The order of the low levels of OHe⁸⁺ at R = 1.25 bohr

Two electrons move in the continuum around fixed nuclei: O and He are a distance R apart, where R = 1.25. In atomic units Ĥ = h₁ + h₂ + 1/r₁₂, with h = −∇²/2 − 8/r_O − 2/r_He. Energies omit the nuclear repulsion, 16/1.25 = 12.8. The point group is C∞v, of whose rotations about the z axis only multiples of 45° are used to sort the states. Levels are numbered 1¹Σ⁺, 2¹Σ⁺, … in each sector. How much of their order can be proved?

Bounds are rounded outwards (lower ones down, upper ones up). Gaps come from the printed numbers.

The states of h below −4.1 are counted by the eigenvalues above 1 of its Birman–Schwinger kernel. Expanding that in 1300 Sturmians, with a bound on the rest, shows that eigenvalue number 15 is at most 0.936, so there are only 14: 6×σ + 3×π + δ. Gaussian orbitals |i⟩ approximate those, and 6×σ + 3×π + δ more allow for correlation. Bounds on their residuals prove h ≥ Σ eᵢ|i⟩⟨i| − 4.1(1 − P), where P projects on all 28. These are the main ones used below, with their radius about the centre of charge, their mean inverse distance from each kind of centre (which shows where they sit) and their e:

orbital | √⟨r²⟩ | ⟨1/r_O⟩ | ⟨1/r_He⟩ | e
1σ | 0.330 | 8.00 | 0.80 | −33.605
2σ | 0.683 | 1.82 | 1.36 | −10.365
1π | 0.709 | 2.02 | 0.78 | −9.527
3σ | 0.890 | 2.04 | 0.61 | −9.216
4σ | 1.1 | 1.16 | 2.20 | −6.985
2π | 1.3 | 0.96 | 0.97 | −5.298

Without repulsion a configuration has its bare energy, the sum of its e. A state with an electron outside P is only known to lie above −33.605 − 4.1 = −37.705, a ceiling on every bound from these orbitals. Bazley's projection restores part of the repulsion: by Cauchy–Schwarz, 1/r₁₂ is at least the operator that is (Q r₁₂ Q)⁻¹ on a set Q of configurations and 0 elsewhere, so that replacement lowers every level. Here Q holds all 784 products, and the true Ĥ in the same space gives upper bounds (10 s). Each gap is relative to the level's distance below the one-electron ion at −33.601.

level | leading configuration (uncertified) | its bare energy | lower | upper | gap
1¹Σ⁺ | (1σ)² over 99% | −33.605 − 33.605 = −67.210 | −62.704 | −62.349 | 1.2%
1³Σ⁺ | 1σ 2σ 97% | −33.605 − 10.365 = −43.970 | −42.509 | −42.493 | 0.18%
2¹Σ⁺ | 1σ 2σ 95% | −33.605 − 10.365 = −43.970 | −42.360 | −42.312 | 0.55%
1³Π | 1σ 1π 98% | −33.605 − 9.527 = −43.132 | −41.403 | −41.381 | 0.28%
1¹Π | 1σ 1π 97% | −33.605 − 9.527 = −43.132 | −41.237 | −41.179 | 0.77%
2³Σ⁺ | 1σ 3σ 98% | −33.605 − 9.216 = −42.821 | −41.234 | −41.214 | 0.26%
3¹Σ⁺ | 1σ 3σ 97% | −33.605 − 9.216 = −42.821 | −41.023 | −40.957 | 0.90%
3³Σ⁺ | 1σ 4σ 97% | −33.605 − 6.985 = −40.590 | −39.556 | −39.511 | 0.76%
4¹Σ⁺ | 1σ 4σ 95% | −33.605 − 6.985 = −40.590 | −39.466 | −39.391 | 1.3%
2³Π | 1σ 2π 99% | −33.605 − 5.298 = −38.903 | −38.018 | −37.959 | 1.4%
2¹Π | 1σ 2π 98% | −33.605 − 5.298 = −38.903 | −37.997 | −37.929 | 1.6%

The same calculation puts every other level at −37.710 or above, so exactly 4·1 + 2·2 + 3·3 + 2·6 = 29 states lie lower, counting each level's spin and spatial degeneracy. The proved order is 1¹Σ⁺ < 1³Σ⁺ < 2¹Σ⁺ < 1³Π < {1¹Π, 2³Σ⁺} < 3¹Σ⁺ < 3³Σ⁺ < 4¹Σ⁺ < {2³Π, 2¹Π}, with overlapping enclosures in braces.

Separate Temple–Lehmann bounds with correlated Gaussians narrow 1¹Σ⁺ to [−62.3589423, −62.3588834], 1³Σ⁺ to [−42.49722, −42.49511], 2¹Σ⁺ to [−42.3208, −42.3154], 1³Π to [−41.38552, −41.38354], 3¹Σ⁺ to [−40.9710, −40.9632] and 4¹Σ⁺ to [−39.446, −39.416].

Where one configuration makes up at least half of both a triplet and a singlet of the same symmetry, the best of these enclosures test Hund's rule. The means are those of the pure configuration in each spin:

configuration | levels | ⟨r₁₂⟩ | ⟨1/r₁₂⟩ | singlet − triplet | lower level
1σ 2σ | 1³Σ⁺, 2¹Σ⁺ | 0.781, 0.760 | 1.56, 1.81 | [0.17431, 0.18182] | triplet
1σ 1π | 1³Π, 1¹Π | 0.667, 0.633 | 1.82, 2.10 | [0.14654, 0.20652] | triplet
1σ 3σ | 2³Σ⁺, 3¹Σ⁺ | 0.726, 0.705 | 1.65, 1.98 | [0.2430, 0.2708] | triplet
1σ 4σ | 3³Σ⁺, 4¹Σ⁺ | 1.22, 1.21 | 1.05, 1.15 | [0.065, 0.140] | triplet
1σ 2π | 2³Π, 2¹Π | 1.28, 1.28 | 0.941, 0.973 | [−0.038, 0.089] | undecided